Density-matrix conditions for a bow tie in the Hubbard model

The five sites have one orbital each, and the six bonds are 1–2–3, 4–5, 1–3, 1–4 and 1–5. The Hamiltonian is H = −Σ tᵢⱼhᵢⱼ + U Σ nᵢ↑nᵢ↓, where hᵢⱼ = Σσ (c†ᵢσ cⱼσ + h.c.) hops along a bond. The hopping tᵢⱼ is 0.3 on 1–2, 1–3, 1–4 and 1–5, and 1 on the other bonds, with U = 4.

We bound E₀, the lowest energy of this finite lattice model with four electrons and any spin, by minimizing ⟨H⟩ under conditions that every two-electron density matrix obeys. The dual solutions are verified in interval arithmetic.

Bounds are rounded outwards (lower ones down, upper ones up). Gaps, gains and their percentages come from the printed numbers.

The one-electron levels are −1.281, −1, 0.281 and 1 (twice), so four free electrons close a shell below a gap of 1.281. The best determinant found, which breaks spin symmetry with |n↑ − n↓| up to 0.85, gives E₀ ≤ −1.7622 and a numerical eigenvector of spin 0 over 100 determinants gives E₀ ≤ −2.6126, a correlation energy of 0.8504.

Averaged over spin rotations and the eight permutations of the sites that preserve H, the one- and two-electron density matrices have 44 distinct entries, which fix ⟨H⟩ and are tied by ⟨Σnᵢ⟩ = 4 and ⟨c†c(Σnᵢ − 4)⟩ = 0. Condition D asks for ⟨A†A⟩ ≥ 0 for every combination A of products cc, which gives blocks of 15 singlet and 10 triplet pairs. Alone, it lets all 6 electron pairs take the ground state of two electrons with the one-body terms divided by 3. That energy is at least −0.7721 for a singlet and −0.7604 for a triplet, so E₀ ≥ 6×(−0.7721) = −4.6326. This puts 2.72 electrons in one orbital.

Q does the same for c†c†, and G for c†c less a constant, with 25 charge and 25 spin operators. T1 and T2 ask for ⟨A†A + AA†⟩ ≥ 0 with A made of ccc or of c†cc, in which three-electron terms cancel; T2 has 125 spin-½ and 50 spin-3/2 operators. Symmetry splits the blocks further.

conditions | largest block | seconds | E₀ ≥ | gap/correlation energy
DQ | 6 | 0.04 | −3.247 | 75%
DG | 7 | 0.05 | −2.734 | 14%
DQG | 7 | 0.05 | −2.7042 | 11%
DQG + T1 | 10 | 0.08 | −2.6268 | 1.7%
DQG + T2 terms within a bond | 11 | 0.08 | −2.6722 | 7.0%
DQG + T2 terms on any two sites | 17 | 0.1 | −2.6251 | 1.5%
DQG + T1 + T2 | 32 | 0.2 | −2.6131 | 0.059%

The optima found violate the missing conditions by these lowest eigenvalues, for A with a unit vector of coefficients over distinct products of spin orbitals.

optimum | Q (singlet, triplet) | G (charge, spin) | T1 (spin ½, 3/2) | T2 (spin ½, 3/2)
D | −0.97, −0.97 | −1.8, −2.7 | −0.99, −0.99 | −2.7, −2.7
DQ | imposed | −0.15, −0.21 | −0.11, −0.075 | −0.25, −0.26
DG | −0.051, ≥ 0 | imposed | −0.064, −0.020 | −0.097, −0.044
DQG | imposed | imposed | −0.041, −0.0084 | −0.068, −0.031
DQG + T1 | imposed | imposed | imposed | −0.0090, −0.0074

A most violated T2 operator at the DQG optimum has 3%, 76% and 21% of its weight on one, two and three sites. Of the 0.0911 that T1 and T2 gain together, T1 alone brings 85% and T2 within bonds 35%. Taking one block out of DQG lowers its unrounded bound by 0.509 for D's singlets, 0.108 for G's spin block, 0.030 for Q's singlets, 0.007 for G's charge block and 0.001 for D's triplets, and by under 0.001 for Q's triplets. Some of the uncertified optimal moments compare with the symmetry-averaged trial state's as follows.

moment | DQ | DQG | all five | trial state
⟨n₁⟩ | 0.685 | 0.689 | 0.619 | 0.618
⟨n₂⟩ | 0.829 | 0.828 | 0.845 | 0.845
⟨n₁↑n₁↓⟩ | 0.004 | 0.011 | 0.015 | 0.015
⟨n₂↑n₂↓⟩ | 0.027 | 0.045 | 0.056 | 0.056
⟨h₁₂⟩ | 0.818 | 0.756 | 0.769 | 0.769
⟨h₂₃⟩ | 1.356 | 1.281 | 1.321 | 1.322
⟨S₁·S₂⟩ | −0.195 | −0.130 | −0.110 | −0.110
⟨S₂·S₃⟩ | −0.613 | −0.392 | −0.436 | −0.437
natural occupation 1 | 1.849 | 1.786 | 1.765 | 1.765
natural occupation 2 | 1.739 | 1.671 | 1.763 | 1.763
natural occupation 3 | 0.151 | 0.187 | 0.185 | 0.185
natural occupation 4 | 0.151 | 0.187 | 0.185 | 0.185

As U varies, the first three rungs give these lower bounds.

U | best determinant | trial spin | E₀ ≤ | DQ | DG | DQG | last gap/correlation energy
−4 | −9.1356 | 0 | −9.8302 | −24.564 | −9.8370 | −9.8357 | 0.79%
1 | −3.7139 | 0 | −3.8189 | −3.943 | −3.8237 | −3.8218 | 2.8%
2 | −2.883 | 0 | −3.279 | −3.596 | −3.307 | −3.297 | 4.5%
4 | −1.7622 | 0 | −2.6126 | −3.247 | −2.734 | −2.7042 | 11%
8 | −1.352 | 0 | −2.034 | −2.998 | −2.361 | −2.305 | 40%
16 | −1.172 | 0 | −1.671 | −2.858 | −2.176 | −2.116 | 89%